Inner projections for two charged anyons with statistics parameter 2/5 in a trap

Two anyons in a plane gain the phase exp(iπα), α = 2/5, on exchange, and their wavefunction vanishes at contact. They have H = ½(p₁² + p₂² + r₁² + r₂²) + V in oscillator units, with V = 8/r at distance r. E is the third level with relative angular momentum −2 + α and an unexcited centre of mass.

Bounds are rounded outwards (lower ones down, upper ones up). Gaps come from the printed numbers.

Write the state as f(r) times the free r^(8/5) exp(−r²/4). On f, H = 18/5 + K + V, and means ⟨…⟩ have the weight r^(21/5) exp(−r²/2). Here Krᵏ = k rᵏ − k(k + 16/5) rᵏ⁻², so Kr = −(21/5)/r + r, Kr² = −52/5 + 2r², Kr³ = −(93/5)r + 3r³ and Kr⁴ = −(144/5)r² + 4r⁴. Its levels are 0, 2, 4, 6, 8, 10, … ⟨Krᵏ⟩ = 0 and ⟨r⟩ = μ = √2 Γ(31/10)/Γ(13/5) ≈ 2.173930 give ⟨r⁻¹⟩ = (5/21)μ, ⟨r²⟩ = 26/5, ⟨r³⟩ = (31/5)μ, ⟨r⁴⟩ = 936/25, ⟨r⁵⟩ = (1271/25)μ, ⟨r⁶⟩ = 43056/125, ⟨r⁷⟩ = (64821/125)μ, ⟨r⁸⟩ = 2411136/625 and ⟨r⁹⟩ = (3954081/625)μ.

Schwarz's inequality gives V ≥ |g⟩⟨g|/⟨g²/V⟩ for any g. Choosing g = (K − ε)f makes this weaker repulsion solvable: it lifts as many of K's levels above ε as the quadratic form G = ⟨fg⟩ + ⟨g²/V⟩ has negative directions. Try f = 1 − (5/13)r² + (25/936)r⁴, with Kf = 4 − (20/13)r² + (25/234)r⁴ and 1/V = r/8:
⟨f²⟩ = ⟨1 − (10/13)r² + (1225/6084)r⁴ − (125/6084)r⁶ + (625/876096)r⁸⟩ = 1 − 4 + 98/13 − 92/13 + 322/117 = 25/117
⟨rf²⟩ = ⟨r − (10/13)r³ + (1225/6084)r⁵ − (125/6084)r⁷ + (625/876096)r⁹⟩ = μ − (62/13)μ + (62279/6084)μ − (21607/2028)μ + (1318027/292032)μ = (95275/292032)μ.
So G ≈ 0.088655(ε − 4)² − 0.21368(ε − 4), negative from 4.000 to 6.410. K's next level is 6, so this proves only E − 18/5 ≥ 6.

At ε = 6.99, two of four levels must be lifted:
f = 1 + 3.546r − 4.546r² + 1.579r³ − 0.1668r⁴
g = −14.8932/r + 40.2884 − 50.60994r + 27.48838r² − 6.30021r³ + 0.498732r⁴
⟨fg⟩ ≈ −0.7870
⟨g²/V⟩ ≈ 0.5599;
f = 1 − 11.97r + 17.26r² − 7.523r³ + 0.9899r⁴
g = 50.274/r − 186.494 + 211.6281r − 114.63652r² + 30.01677r³ − 2.959801r⁴
⟨fg⟩ ≈ −10.131
⟨g²/V⟩ ≈ 10.110.
G ≈ [[−0.2271, −0.000319], [−0.000319, −0.021]] is negative definite, so E − 18/5 ≥ 6.99. Bazley's projection on 3, 4, 8, 16 and 32 of K's eigenfunctions gives 6.000, 7.1026, 7.10397, 7.10454 and 7.104707.

Building f from the first n of 1, r, r², …, with Rayleigh–Ritz in the same, encloses E − 18/5. Gaps are relative to V's shift of this level, about 3.10.
n | lower | upper | gap | time
6 | 7.1004 | 7.1085 | 0.26% | 20 ms
8 | 7.1047599872 | 7.1047599913 | 1.3×10⁻⁷% | 30 ms
So 10.7047599872 ≤ E ≤ 10.7047599913.